Lowest level of a polyomino of 13 squares with hard, attractive and free walls

· · · A · ·
B C D E · ·
F G H I J K
· · L M · ·

In the union of these 13 unit squares, a particle has the energy ∫|∇ψ|² + ∮αψ², so that ∂ψ/∂n + αψ = 0 on the boundary. Here α = 0 (free, or Neumann) along the left of BF, the top of BCD and the top of A; α = −2 along the bottom of LM, the bottom of JK and the top of JK; and α = ∞ (hard, ψ = 0) on every other wall. Bound the lowest eigenvalue λ, in the continuum, and decide its sign. Also bound s = ∫ψ² over the walls with α = −2, for the normalized ground state.

Bounds are rounded outwards (lower ones down, upper ones up). Gaps and the bounds on s come from the printed numbers.

Along a straight run of squares, the energy per unit probability is at least the lowest level of an interval with the same length and end coefficients.

direction | runs | length | α at the ends | level ≥
along x | A | 1 | ∞, ∞ | 9.86
along x | BCDE | 4 | 0, ∞ | 0.15
along x | FGHIJK | 6 | 0, ∞ | 0.06
along x | LM | 2 | ∞, ∞ | 2.46
along y | AEIM | 4 | −2, 0 | −4.01
along y | BF, CG | 2 | 0, ∞ | 0.61
along y | DHL | 3 | −2, 0 | −4.01
along y | J, K | 1 | −2, −2 | −5.76

No square's two runs are cheaper than J's, so slicing gives λ ≥ −5.7.

From above, try a piecewise bilinear ψ with these corner values:

· · · 0 0 · ·
0 0 0 0 0 · ·
0 0 0 0 0 6 0
0 0 0 0 0 6 0
· · 0 0 0 · ·

Summed over A to M, ∫|∇ψ|² = (0 + 0 + 0 + 0 + 0 + 0 + 0 + 0 + 0 + 216 + 216 + 0 + 0)/6 = 72 and ∫ψ² = (0 + 0 + 0 + 0 + 0 + 0 + 0 + 0 + 0 + 432 + 432 + 0 + 0)/36 = 24. The integral of ψ² is 48 where α = −2. So λ ≤ −1.

Hersch's method gives each shared edge its own number p, and adds p∫ψ² over that edge to the energy on one side and −p∫ψ² on the other, which changes nothing in total. Each square then separates into intervals with these Robin coefficients at their ends (α at walls), and λ is at least the lowest square's level. The table gives each interval's two coefficients and its ground state, with rounded constants and coordinates measured within the square, and adds up the exact levels, each rounded down.

square | x ends: ground state | y ends: ground state | level ≥
A | (∞, ∞): sin(πx) | (−3.7, 0): cosh(3.70(1−y)) | 9.86 − 13.73 = −3.87
B | (0, −2): cosh(2.07x) | (0.7, 0): cos(0.751(1−y)) | −4.27 + 0.56 = −3.71
C | (2, −1.9): sinh(1.90x + 1.8) | (−0.1, 0): cosh(0.322(1−y)) | −3.61 − 0.11 = −3.72
D | (1.9, −2): cosh(2.00x + 1.8) | (0.4, 0): cos(0.593(1−y)) | −4.01 + 0.35 = −3.66
E | (2, ∞): sin(2.29(1−x)) | (−3, 3.7): sinh(3.00(1−y) + 1.1) | 5.23 − 9.00 = −3.77
F | (0, −2.1): cosh(2.16x) | (∞, −0.7): sin(0.921y) | −4.66 + 0.84 = −3.82
G | (2.1, −2.5): cosh(2.50x + 1.2) | (∞, 0.1): sin(1.63y) | −6.27 + 2.66 = −3.61
H | (2.5, −1.8): sinh(1.78x + 0.89) | (−0.3, −0.4): cosh(0.864y − 0.36) | −3.18 − 0.75 = −3.93
I | (1.8, −2.7): cosh(2.70x + 0.80) | (2.7, 3): sin(1.94(1−y) + 0.57) | −7.32 + 3.77 = −3.55
J | (2.7, 0.3): sin(1.33x + 0.46) | (−2, −2): cosh(2.40y − 1.2) | 1.77 − 5.76 = −3.99
K | (−0.3, ∞): sin(1.35(1−x)) | (−2, −2): cosh(2.40y − 1.2) | 1.82 − 5.76 = −3.94
L | (∞, −0.9): sin(0.542x) | (−2, 0.3): cosh(2.05(1−y) + 0.15) | 0.29 − 4.21 = −3.92
M | (0.9, ∞): sin(1.99(1−x)) | (−2, −2.7): cosh(2.82y − 0.89) | 3.97 − 7.94 = −3.97

Hence λ ≥ −3.99, set by J. Subdividing tightens this. Each row below uses the optimal p on its grid for the lower bound, and Rayleigh–Ritz with piecewise biquadratic functions for the upper one. The best trial state's kinetic energy is 4.10. Graded parts grow as 1:3:5:… from both ends.

parts per side | numbers p | functions | lower | upper | gap/kinetic energy | time
1 | 16 | 52 | −3.95 | −3.50 | 11% | 8 ms
2 equal | 84 | 212 | −3.93 | −3.56 | 9.0% | 20 ms
4 graded | 376 | 844 | −3.81 | −3.64 | 4.1% | 40 ms
8 graded | 1584 | 3356 | −3.744 | −3.675 | 1.7% | 0.1 s
16 graded | 6496 | 13372 | −3.716 | −3.686 | 0.73% | 0.6 s

The attraction pulls λ below zero, which the bilinear trial state is the first to prove.

If α = −2 is changed to β, the old ground state shows that the new level is at most −3.686 + (β + 2)s.

β | lower | upper | hence
−3 | −8.394 | −8.355 | s ≤ 4.71
−2.2 | −4.532 | −4.491 | s ≤ 4.23
−1.8 | −2.975 | −2.932 | s ≥ 3.55
−1 | −0.480 | −0.432 | s ≥ 3.20

The best biquadratic trial state has s = 3.89, with 50.0% along the bottom of JK, 50.0% along the top of JK and <0.1% along the bottom of LM.